The best order of 5 unequal parallel dipoles on a ring

5 classical particles move on a circle of radius 1: 2 of kind A (moment q = 1), 2 of kind B (moment q = 3) and 1 of kind C (moment q = 4). A pair at chord distance r adds qq′/r³. Find the order in the ground state, and enclose its energy E₀.

Bounds, including the cost of other orders, are rounded outwards (lower ones down, upper ones up), and the closest rival's energy down and its slack up. Percentages come from the printed bounds.

Clusters first. Each pair is best off diametrically opposite, which gives AA 1 × 0.125, AB 4 × 0.375, AC 2 × 0.5, BB 1 × 1.125, BC 2 × 1.5. So E₀ ≥ 6.75. The sum of a triple's three such pair energies has the minimum (certified as below) AAB 1.286 (×2), AAC 1.616 (×1), ABB 2.720 (×2), ABC 3.387 (×4), BBC 6.327 (×1). Each pair lies in 3 triples, and dividing the total by 3 gives E₀ ≥ 9.83. The 5 clusters of 4, divided by 3, give 13.54.

In a fixed cyclic order a pair's angle θ stays between 0 and 2π, and with r = 2 sin(θ/2) its energy has a second derivative of at least (3/32)qq′. Under shifts δ with Σqδ = 0, the pairs' Taylor terms ½ × (3/32)qq′(δ − δ′)² add up to (9/16)Σqδ², as Σq = 12. So trial angles with net torques G (per radian) bound their whole order by E ≥ E_trial − Σ (4/9)G²/q. Take ABBAC at 0, 66.5, 151, 217.5, 288.7 degrees. For each later particle, a row gives the distance, the pair energy and the torque on that particle, each calculated from the angles.
A₁ | 1.097, 2.27506, 5.2051 | 1.936, 0.41324, 0.1603 | 1.894, 0.14722, −0.075 | 1.166, 2.52545, −5.2815
B₂ | 1.345, 3.70112, 6.1119 | 1.936, 0.41324, 0.1603 | 1.866, 1.84719, −1.0692
B₃ | 1.097, 2.27506, 5.2051 | 1.865, 1.84906, 1.073
A₄ | 1.164, 2.5347, 5.3106
particle | G | slack
A₁ | −0.0089 | 3.5×10⁻⁵
B₂ | 0.0021 | 6.5×10⁻⁷
B₃ | −0.0059 | 5.2×10⁻⁶
A₄ | −0.0202 | 0.00018
C₅ | 0.0329 | 0.00012
The rows' pair energies sum to 5.36097 + 5.96155 + 4.12412 + 2.5347. The minimum for ABBAC is therefore in [17.98099, 17.98135].

trial for ABBAC | lower | upper | gap/E₀
equal spacing | 3 | 19 | 89%
equilibrium rounded to 5° | 16.6 | 18.1 | 8.3%
equilibrium rounded to 1° | 17.88 | 17.99 | 0.61%
equilibrium rounded to 0.1° | 17.98099 | 17.98135 | 0.0020%
Measured from the final upper bound, the cluster bounds leave 62%, 45% and 25%.

The closest rival, ABABC, taken at 0, 66, 132, 198, 289, has the torques −0.009, 0.115, −0.053, 0.161, −0.214, so it can't go below its energy less its slack, 18.0731 − 0.0122 = 18.0609. Certifying all 4 orders (up to rotation and reflection) at their equilibria, in interval arithmetic, took under 0.01 s.
rank | order | spacings, each to the nearest degree | E, at least
1 | ABBAC | 66, 84, 66, 71, 71 | 17.98132
2 | ABABC | 66, 66, 66, 91, 71 | 18.0722
3 | AABBC | 50, 65, 84, 90, 70 | 18.320
4 | AABCB | 50, 65, 90, 90, 65 | 18.426
The first equilibrium's energy is at most 17.98133. So 17.98132 ≤ E₀ ≤ 17.98133, and the ground state is ABBAC. Any inequivalent order costs at least 0.090 more, about 0.50% of E₀.